A one-dimensional cluster A₃B₂ with contact forces

The real line holds three bosons A of mass 2 and two bosons B of mass 1. H = Σpᵢ²/2mᵢ + Σgᵢⱼδ(xᵢ − xⱼ) over ten pairs (ħ = 1), where g(AA) = 1, g(AB) = −3 and g(BB) = −4. Is A₃B₂ stable, and where is the bottom E of its spectrum?

Decimal bounds, including those on the margin of stability, are rounded outwards (lower ones down, upper ones up). Percentages come from the printed bounds.

A pair of reduced mass μ has the cusp exp(−κ|x|), with κ = −μg: κ(AA) = −1 × 1 = −1, κ(AB) = 3 × 2/3 = 2 and κ(BB) = 4 × 1/2 = 2. So AB is bound at −½ × 2 × 3 = −3 and B₂ is bound at −½ × 2 × 4 = −4.

Hall–Post: the internal kinetic energy is the sum of the pairs' relative ones with weights (mᵢ + mⱼ)/8, and each weight divides that pair's energy. Dropping the AA repulsion leaves E ≥ −6 × 3/(3/8) − 4/(1/4) = −64.

Barta: E is at least the least Hψ/ψ of any positive ψ. The product ψ of the ten cusps cancels every δ, and decays in each gap at the rate a = Σκ of the pairs spanning it. With vᵢ = −∂ᵢ ln ψ/mᵢ, the six orderings up to reflection have
ordering | a | v | Hψ/ψ = −Σ½mv² | probability
AAABB | 2, 6, 12, 8 | −1, −2, −3, 4, 8 | −1 − 4 − 9 − 8 − 32 = −54 | 4/69
AABAB | 2, 6, 6, 8 | −1, −2, 0, −1, 8 | −1 − 4 − 1 − 32 = −38 | 8/69
AABBA | 2, 6, 6, 2 | −1, −2, 0, 4, 1 | −1 − 4 − 8 − 1 = −14 | 32/69
ABAAB | 2, 6, 6, 8 | −1, −4, 0, −1, 8 | −1 − 8 − 1 − 32 = −42 | 8/69
ABABA | 2, 6, 6, 2 | −1, −4, 0, 4, 1 | −1 − 8 − 8 − 1 = −18 | 16/69
BAAAB | 8, 6, 6, 8 | −8, 1, 0, −1, 8 | −32 − 1 − 1 − 32 = −66 | 1/69
The least value, in BAAAB, proves E ≥ −66. The probabilities go as 1/Πa, halved for ABABA and BAAAB with no separate mirror image, and averaging gives E ≤ −1658/69 ≤ −24.0289.

The v need not be a gradient. Squaring ∂ᵢ + mᵢvᵢ proves E ≥ −max Σ½mv² whenever the separation speeds of two neighbours, before and after their exchange, add up to at least −2g: −2 for AA, 6 for AB and 8 for BB. The optimum rounds to this, with v reversed and negated in mirror images.
ordering | v | Σ½mv²
AAABB | −0.46, −1.46, −2.46, 2.39, 6.39 | 31.6669
AABAB | −1.47, −2.47, −0.39, 0.76, 6.75 | 31.6967
AABBA | −2.01, −3.01, −0.5, 3.5, 3.51 | 31.6703
ABAAB | −2.53, −2.98, 0.94, −0.06, 6.31 | 31.63635
ABABA | −3.12, −3.49, 0, 3.49, 3.12 | 31.6489
BAAAB | −5.45, 1, 0, −1, 5.45 | 31.7025
In AABAB, for instance, AA has 2 × (−1) = −2, AB has 2.08 + 3.92 = 6 with ABAAB, BA has 1.15 + 4.85 = 6 with AAABB and AB has 5.99 + 0.01 = 6 with AABBA. Hence E ≥ −31.7025.

For an upper bound, let the rate in a gap depend freely on the two groups that it separates: a = 4.3 for A–A₂B₂, 6.9 for B–A₃B, 7.9 for A₂–AB₂, 7.7 for AB–A₂B and 10.6 for B₂–A₃.
ordering | probability | v | Σ½mv² | contacts Σga
AAABB | 0.1321 | −2.15, −1.8, −1.35, 3.7, 6.9 | 40.34 | 4.3 + 7.9 − 31.8 − 27.6 = −47.2
AABAB | 0.1818 | −2.15, −1.8, 0.2, 0.4, 6.9 | 31.85 | 4.3 − 23.7 − 23.1 − 20.7 = −63.2
AABBA | 0.2918 | −2.15, −1.8, 0.2, 3.4, 2.15 | 18.29 | 4.3 − 23.7 − 30.8 − 12.9 = −63.1
ABAAB | 0.1865 | −2.15, −3.4, 0, 0.4, 6.9 | 34.37 | −12.9 − 23.1 + 7.7 − 20.7 = −49
ABABA | 0.1497 | −2.15, −3.4, 0, 3.4, 2.15 | 20.81 | −12.9 − 23.1 − 23.1 − 12.9 = −72
BAAAB | 0.0581 | −6.9, −0.4, 0, 0.4, 6.9 | 47.93 | −20.7 + 7.7 + 7.7 − 20.7 = −26
The unrounded entries give E ≤ −28.7997, and sums of 3, 8 and 24 such functions, with identical particles told apart and then symmetrized, give −29.1221, −29.4954 and −29.6624 (6.5 s).

Against E ≤ −29.6624, relative gaps are 116% for Hall–Post, 123% for Barta and 6.8% for the unrounded v, whose bound is −31.6691 (8 ms). Dropping the AA repulsion lowers that to −37.221. Uncertified, the optimum's multipliers (and the trial state) give probability 0.199 (0.257) to AABBA, 0.207 (0.197) to AABAB and 0.202 (0.194) to ABAAB, the trial state's three likeliest orderings, while ⟨δ⟩ is 1.41 (1.85) for AA, 3.01 (2.89) for AB and 3.34 (3.24) for BB.

The same bound on the fragments gives thresholds of at least −22.8668 for A + A₂B₂, at least −13.4096 for A₂ + AB₂, at least −9.1250 for AB + A₂B, at least −8.9844 for B + A₃B and −4 for B₂ + A₃. So A₃B₂ is stable, by at least 6.7956, or about 23% of |E|.